Three-spin clusters in a Heisenberg magnet on an infinite square tube

Site i has spin sᵢ and spin vector Sᵢ (ħ = 1). H is the sum of h over all shifts of the site numbers by multiples of 4. Enclose the ground-state energy per cell, e₀, for
  h = 4S₁·S₂ + 4S₁·S₄ + S₁·S₅ + 4S₂·S₃ + S₂·S₆ + 4S₃·S₄ + S₃·S₇ + S₄·S₈, with all spins 1/2

Giving each term its own lowest eigenvalue, e₀ ≥ −15. On the doublets of three spins ½, the swaps 2Sᵢ·Sⱼ + ½ act as reflections in mirrors 60° apart. So a cluster with couplings u, v, w has the levels −(u + v + w)/4 ± R/2, with R² = u² + v² + w² − uv − uw − vw, and a quartet at (u + v + w)/4. Translates of a term count as the same term. Split h into these parts:
  3S₁·S₂ + 3S₂·S₃ has R² = 9 + 9 − 9 = 9, minimum −3
  S₁·S₂ + S₂·S₆ has R² = 1 + 1 − 1 = 1, minimum −1
  4S₁·S₄ + 4S₃·S₄ has R² = 16 + 16 − 16 = 16, minimum −4
  (1/2)S₁·S₅ + (1/2)S₅·S₉ has R² = 1/4 + 1/4 − 1/4 = 1/4, minimum −1/2
  S₂·S₃ + S₃·S₇ has R² = 1, minimum −1
  (1/2)S₄·S₈ + (1/2)S₈·S₁₂ has R² = 1/4, minimum −1/2
The shared terms add up: 3 + 1 = 4 for S₁·S₂, S₂·S₃; 1/2 + 1/2 = 1 for S₁·S₅, S₄·S₈. So e₀ ≥ −10.

For an upper bound, take the state, repeated every eight sites, with
  S₁ + S₃ (spin 1) and S₂ + S₄ (spin 1) coupled to spin 0, with scalar product −2
  S₆ + S₈ (spin 1) and S₅ + S₇ (spin 1) coupled to spin 0, with scalar product −2
In a group of sites at its largest spin p, Sᵢ acts as sᵢ/p times the group's spin, and an inner bond gives sᵢsⱼ. A bond between separate factors of the state gives ⟨Sᵢᶻ⟩⟨Sⱼᶻ⟩. Two cells give e₀ ≤ [4·(−1/2) + 4·(−1/2) + 4·(−1/2) + 4·(−1/2) + 4·(−1/2) + 4·(−1/2) + 4·(−1/2) + 4·(−1/2)]/2 = −8.

Hence −10 ≤ e₀ ≤ −8, a gap of 25% of the trial energy's depth below the spectrum's mean (at 0). A ring of 12 sites gives −8.161 (uncertified).